Choosing moments to bound the energy of a C₁₀H₁₀ hydrocarbon with one hexagon in the Pariser–Parr–Pople model

The molecule is C₁₀H₁₀, with the SMILES C=CC=C1C=CC=CC1=C. Its 10 carbons, numbered in that order, have one π orbital each, and the 10 bonds are 1–2–…–10 and 4–9. The Hamiltonian is H = −t Σ hᵢⱼ + U Σ nᵢ↑nᵢ↓ + Σ Vᵢⱼ(nᵢ − 1)(nⱼ − 1), where hᵢⱼ = Σσ (c†ᵢσ cⱼσ + h.c.) hops along a bond. Here t = 2.4 eV and U = 11.26 eV. The geometry is idealized as flat, with bonds of 1.4 Å, regular rings, radial bonds from the rings and 120° angles in the chains; 1–2–3–4 and 2–3–4–9 are trans. The last sum has each pair of atoms once. At r Å apart, Vᵢⱼ is Ohno's form U/√(1 + (Ur/14.4)²) rounded to 0.01 eV, which at the shortest distances gives 7.59 eV at 1.40 Å, 5.25 eV at 2.425 Å and 4.68 eV at 2.80 Å.

E₀ is the lowest energy of this finite lattice model with 10 π electrons. Which of 10 families of constraints raise a lower bound on it most cheaply?

Bounds are rounded outwards (lower ones down, upper ones up), and in the table of candidates, shares between 1.5% and 2% are rounded down. Unless stated otherwise, gaps and percentages come from the printed numbers.

The Hückel levels are ±5.3544, ±3.7183, ±3.0062, ±2.4000 and ±0.5543 eV, so 10 free electrons close a shell below a gap of 1.1086 eV, at a total of −30.07 eV. With the interaction, the best determinant found, which breaks spin symmetry with |n↑ − n↓| up to 0.68, gives E₀ ≤ −20.02300 eV, and a Lanczos vector of spin 0 over 63,504 determinants gives E₀ ≤ −21.39377 eV. Their difference, 1.37077 eV, serves as the correlation energy.

A ground state makes the matrix ⟨A†B⟩ positive semidefinite for A, B in any list of operators, and has ⟨A†(Σnᵢ − 10)⟩ = 0, so the least ⟨H⟩ under these conditions is a lower bound. The first list has 1, cᵢσ, nᵢ, nᵢ↑nᵢ↓, cᵢ↑cᵢ↓, the spins Sᵢ and their adjoints. Averaging over spin rotations and particle–hole conjugation leaves 215 unknown moments, and the bound is −30.06652 eV, which up to rounding is no better than dropping the interaction. No state has the optimal moments found. They make atom 2 empty, single and double with probabilities p₀ = 0.000, p₁ = 1.000 and p₂ = 0.000, for which Cauchy–Schwarz limits √(⟨h₁₂⟩² + ⟨h₂₃⟩²) to √(8p₁)(√p₀ + √p₂) = 0.00, yet they have √(1.673² + 1.060²) = 1.98.

At atom 4 the equations of motion are
  [c₄↑, H] = −2.4c₃↑ − 2.4c₅↑ − 2.4c₉↑ + 11.26n₄↓c₄↑ + φc₄↑,
  [n₄↓c₄↑, H] = 11.26n₄↓c₄↑ + φn₄↓c₄↑ − 2.4(n₄↓c₃↑ − S⁻₄c₃↓ + c†₃↓c₄↑c₄↓) − 2.4(n₄↓c₅↑ − S⁻₄c₅↓ + c†₅↓c₄↑c₄↓) − 2.4(n₄↓c₉↑ − S⁻₄c₉↓ + c†₉↓c₄↑c₄↓),
where φ = 7.59(n₃ − 1) + 7.59(n₅ − 1) + 7.59(n₉ − 1) + 5.25(n₂ − 1) + … is the potential of the other atoms.
They suggest some of these 10 candidates, each taken together with adjoints, spin-rotated images and i ↔ j:
- Hubbard operators: nᵢ↓cᵢ↑ on the 10 atoms
- bond hops: c†ᵢσ cⱼσ′ on the 10 bonds
- spin-dressed electrons: Sᶻᵢcⱼ↑ + S⁻ᵢcⱼ↓ on the 10 bonds
- pair-dressed holes: c†ⱼ↓cᵢ↑cᵢ↓ on the 10 bonds
- spin-dressed Hubbard operators: Sᶻᵢ(nⱼ↓ − ½)cⱼ↑ + S⁻ᵢ(nⱼ↑ − ½)cⱼ↓ on the 10 bonds
- distant spin dressings: Sᶻᵢcₖ↑ + S⁻ᵢcₖ↓ on the 12 pairs i, k two bonds apart
- distant pairs: cᵢσ cₖσ′ on the 12 pairs i, k two bonds apart
- two-site density matrices: ρ ⪰ 0 on the 10 bonds
- three-site density matrices: ρ ⪰ 0 on the 12 connected triples
- stationarity conditions: ⟨[H, A†B]⟩ = 0, true of any eigenstate, for A and B of the form cᵢ↑ or nᵢ↓cᵢ↑

Each round tries every candidate left. The table gives the share of the remaining gap that it closes, and in brackets the moments that it adds. Of those that close at least 2% and a third of the round's largest share, the best per added moment is kept. A row ends when its family is kept. We stop after six rounds. Figures for sets whose bounds aren't printed use unrounded values.

candidate | round 1 | round 2 | round 3 | round 4 | round 5 | round 6
Hubbard operators | 51% (65)
bond hops | 81% (248) | 64% (248)
spin-dressed electrons | 0% (168) | 8% (238) | 18% (226)
pair-dressed holes | 28% (146) | 1.5% (226) | 12% (202) | 32% (358) | 13% (310)
spin-dressed Hubbard operators | 0% (192) | 1% (238) | 3% (238) | 1.9% (358) | 9% (310) | 7% (442)
distant spin dressings | 0% (219) | 9% (315) | 14% (315) | 7% (483) | 10% (483) | 11% (619)
distant pairs | 0% (252) | 0% (228) | 0% (182) | 0% (182) | 0% (182) | 0% (154)
two-site density matrices | 21% (10) | 8% (0) | 4% (0) | 12% (0) | 0% (0) | 0% (0)
three-site density matrices | 57% (442) | 39% (408) | 27% (348) | 38% (300)
stationarity conditions | 0% (90) | 0% (90) | 0% (90) | 0% (90) | 0% (90) | 0% (90)

round | added | moments | largest block | seconds for the kept set | E₀ ≥ | gap/correlation energy
1 | Hubbard operators | 280 | 20 | 0.1 | −25.66096 | 311%
2 | bond hops | 528 | 21 | 0.4 | −22.91402 | 111%
3 | spin-dressed electrons | 754 | 40 | 0.5 | −22.64148 | 91%
4 | three-site density matrices | 1054 | 40 | 2.1 | −22.17354 | 57%
5 | pair-dressed holes | 1364 | 60 | 2.4 | −22.07113 | 49%
6 | distant spin dressings | 1983 | 84 | 6.7 | −21.99608 | 44%

The distant spin dressings work together with the Hubbard operators: they raise the bound by under 0.001 eV in round 1, but by 0.391 eV in round 2. Once the bond hops are in, the gain from three-site density matrices falls from 1.652 eV to 0.412 eV. Leaving one family out of the final set multiplies its gap by 1.15 (Hubbard operators), 2.9 (bond hops), 1.43 (spin-dressed electrons), 1.23 (three-site density matrices), 1.17 (pair-dressed holes) and 1.12 (distant spin dressings).

Here are some uncertified moments of the optima found, beside the trial state's. Some spin correlations are left out.

moment | round 1 | round 2 | round 6 | trial state
⟨n₁↑n₁↓⟩ | 0.105 | 0.131 | 0.140 | 0.145
⟨n₂↑n₂↓⟩ | 0.203 | 0.183 | 0.184 | 0.186
⟨n₃↑n₃↓⟩ | 0.170 | 0.159 | 0.168 | 0.166
⟨n₄↑n₄↓⟩ | 0.227 | 0.199 | 0.204 | 0.203
⟨n₅↑n₅↓⟩ | 0.197 | 0.174 | 0.184 | 0.189
⟨h₁₂⟩ | 1.467 | 1.524 | 1.541 | 1.597
⟨h₂₃⟩ | 1.209 | 1.075 | 1.012 | 0.944
⟨h₃₄⟩ | 1.121 | 1.191 | 1.211 | 1.227
⟨h₄₅⟩ | 1.128 | 1.102 | 1.017 | 0.966
⟨h₄₉⟩ | 0.914 | 0.910 | 0.879 | 0.837
⟨S₁·S₂⟩ | – | – | −0.372 | −0.390
⟨S₂·S₃⟩ | – | – | −0.179 | −0.151
⟨S₃·S₄⟩ | – | – | −0.242 | −0.243
⟨S₄·S₅⟩ | – | – | −0.160 | −0.138

The mean occupations per one-electron orbital, each rounded on its own, are:

level | round 1 | round 2 | round 6 | trial state
−5.3544 | 1.997 | 1.990 | 1.980 | 1.979
−3.7183 | 1.989 | 1.978 | 1.958 | 1.953
−3.0062 | 1.987 | 1.972 | 1.947 | 1.937
−2.4000 | 1.973 | 1.955 | 1.924 | 1.919
−0.5543 | 1.529 | 1.587 | 1.646 | 1.660
0.5543 | 0.471 | 0.413 | 0.354 | 0.340
2.4000 | 0.027 | 0.045 | 0.076 | 0.081
3.0062 | 0.013 | 0.028 | 0.053 | 0.063
3.7183 | 0.011 | 0.022 | 0.042 | 0.047
5.3544 | 0.003 | 0.010 | 0.020 | 0.021

With the multipliers checked in interval arithmetic, the families kept give −21.99608 ≤ E₀ ≤ −21.39377 eV. For the plain Hubbard model on the same graph, in units of t, here is the bracket with the first list and Hubbard operators, and the share of it that one more family closes.

model | Hubbard, U = 1t | Hubbard, U = 2t | Hubbard, U = 4t
E₀ ≤ | −10.240 | −8.368 | −5.738
E₀ ≥ | −10.426 | −8.864 | −6.665
bond hops | 0% | 2% | 3%
spin-dressed electrons | 52% | 54% | 54%
pair-dressed holes | 12% | 9% | 7%
spin-dressed Hubbard operators | 19% | 21% | 30%
distant spin dressings | 46% | 38% | 28%
distant pairs | 0% | 0% | 0%
two-site density matrices | 0% | 0% | 0%
three-site density matrices | 12% | 19% | 28%
stationarity conditions | 0% | 0% | 0%